An exciton in a polarizable monolayer in a magnetic field

The Rytova–Keldysh attraction with screening length r₀ = 0.5 is v = ∫₀^∞ e^(−t) dt/√(r² + 0.25t²). In excitonic units the relative motion in the continuum plane has H = −½∇² + V, with V = −v + 0.125r² for equal masses and zero pseudomomentum in a field B = 1. Enclose E, the third level with angular momentum m = 1.

Bounds are rounded outwards (lower ones down, upper ones up), and coefficients so as to lower each tangent and raise the parabola. Gaps and percentages come from the printed numbers.

On radial functions, with measure r dr, H = −½(d²/dr² + (1/r)d/dr) + 0.5/r² + V. Near 0, v ≈ 2 ln(0.5615/r) + 4r, and far out v ≈ 1/r − 0.25/r³. Since V ≥ −1/r, the Coulomb level with two nodes, n = 7/2, gives E ≥ −1²/(2·3.5²) = −2/49. V is convex in 1/r, so it lies above its tangent at r = 2.5, 2.322 − 4.823/r. Hence E ≥ 2.322 − 4.823²/(2·3.5²) ≥ 1.372. V is concave in r², so it lies below the parabola −0.44 + 0.1382r² that touches at r = 3.3. Its frequency is ω = √0.2764, so E ≤ −0.44 + 6ω ≤ 2.715.

Some values, each from the unrounded v:
r | r·v | V | tangent | parabola
0.09 | 0.358 | −3.97 | −51.3 | −0.439
0.3 | 0.637 | −2.11 | −13.8 | −0.428
0.8 | 0.846 | −0.977 | −3.71 | −0.352
2 | 0.955 | 0.0226 | −0.0895 | 0.113
3 | 0.977 | 0.799 | 0.714 | 0.804
5 | 0.991 | 2.93 | 1.36 | 3.02
8 | 0.996 | 7.88 | 1.72 | 8.40
20 | 0.999 | 50.0 | 2.08 | 54.8

Temple's E ≥ ⟨H⟩ − variance/(ρ − ⟨H⟩) needs a floor ρ under all but three levels of m = 1. The tangent at r = 2.9, with n = 9/2, gives 3.139 − 7.031²/(2·4.5²) ≥ 1.918, which is below E. Counting nodes in a staircase below V gives ρ = 3.53.

Lehmann's and Ritz's bounds from r (1 + αr)exp(−αr), with a geometric sequence of α chosen afresh in each row. The moments (uncertified) are Ritz's, and the variance is that of the mixture with the highest Temple bound. Gaps are relative to the last ⟨v⟩.
functions | first α | ratio | ⟨r⟩ | ⟨v⟩ | variance | lower | upper | gap/⟨v⟩ | seconds, given the α
3 | 1.4 | 1.2 | 2.58 | 0.724 | 0.49 | 1.4 | 3.1 | 3.7 | 0.03
4 | 1 | 1.2 | 2.99 | 0.592 | 0.88 | 1.5 | 2.9 | 3.1 | 0.02
5 | 1 | 1.3 | 3.03 | 0.503 | 0.47 | 2.13 | 2.68 | 1.2 | 0.03
7 | 1 | 1.2 | 3.11 | 0.460 | 0.11 | 2.479 | 2.575 | 0.21 | 0.04
10 | 0.9 | 1.2 | 3.07 | 0.459 | 0.029 | 2.533 | 2.552 | 0.041 | 0.05
14 | 0.7 | 1.2 | 3.05 | 0.460 | 0.0043 | 2.5451 | 2.5479 | 0.0061 | 0.06
19 | 0.6 | 1.2 | 3.05 | 0.459 | 3.8e-4 | 2.54723 | 2.54759 | 7.8e-4 | 0.08

So 2.54723 ≤ E ≤ 2.54759. Half of the variance comes from r < 5.5 with three functions, and from r < 5.2 with 19. Relative to ⟨v⟩, the earlier lower bounds fall short of the best upper one by 564% (Coulomb) and 256% (tangent).

Varying r₀:
r₀ | tangent | parabola | lower | upper
0.175 | 1.362 | 2.711 | 2.4998 | 2.5021
0.35 | 1.367 | 2.713 | 2.5255 | 2.5281
0.5 | 1.372 | 2.715 | 2.54723 | 2.54759
0.7 | 1.381 | 2.719 | 2.5677 | 2.5708
1.4 | 1.408 | 2.738 | 2.6262 | 2.6301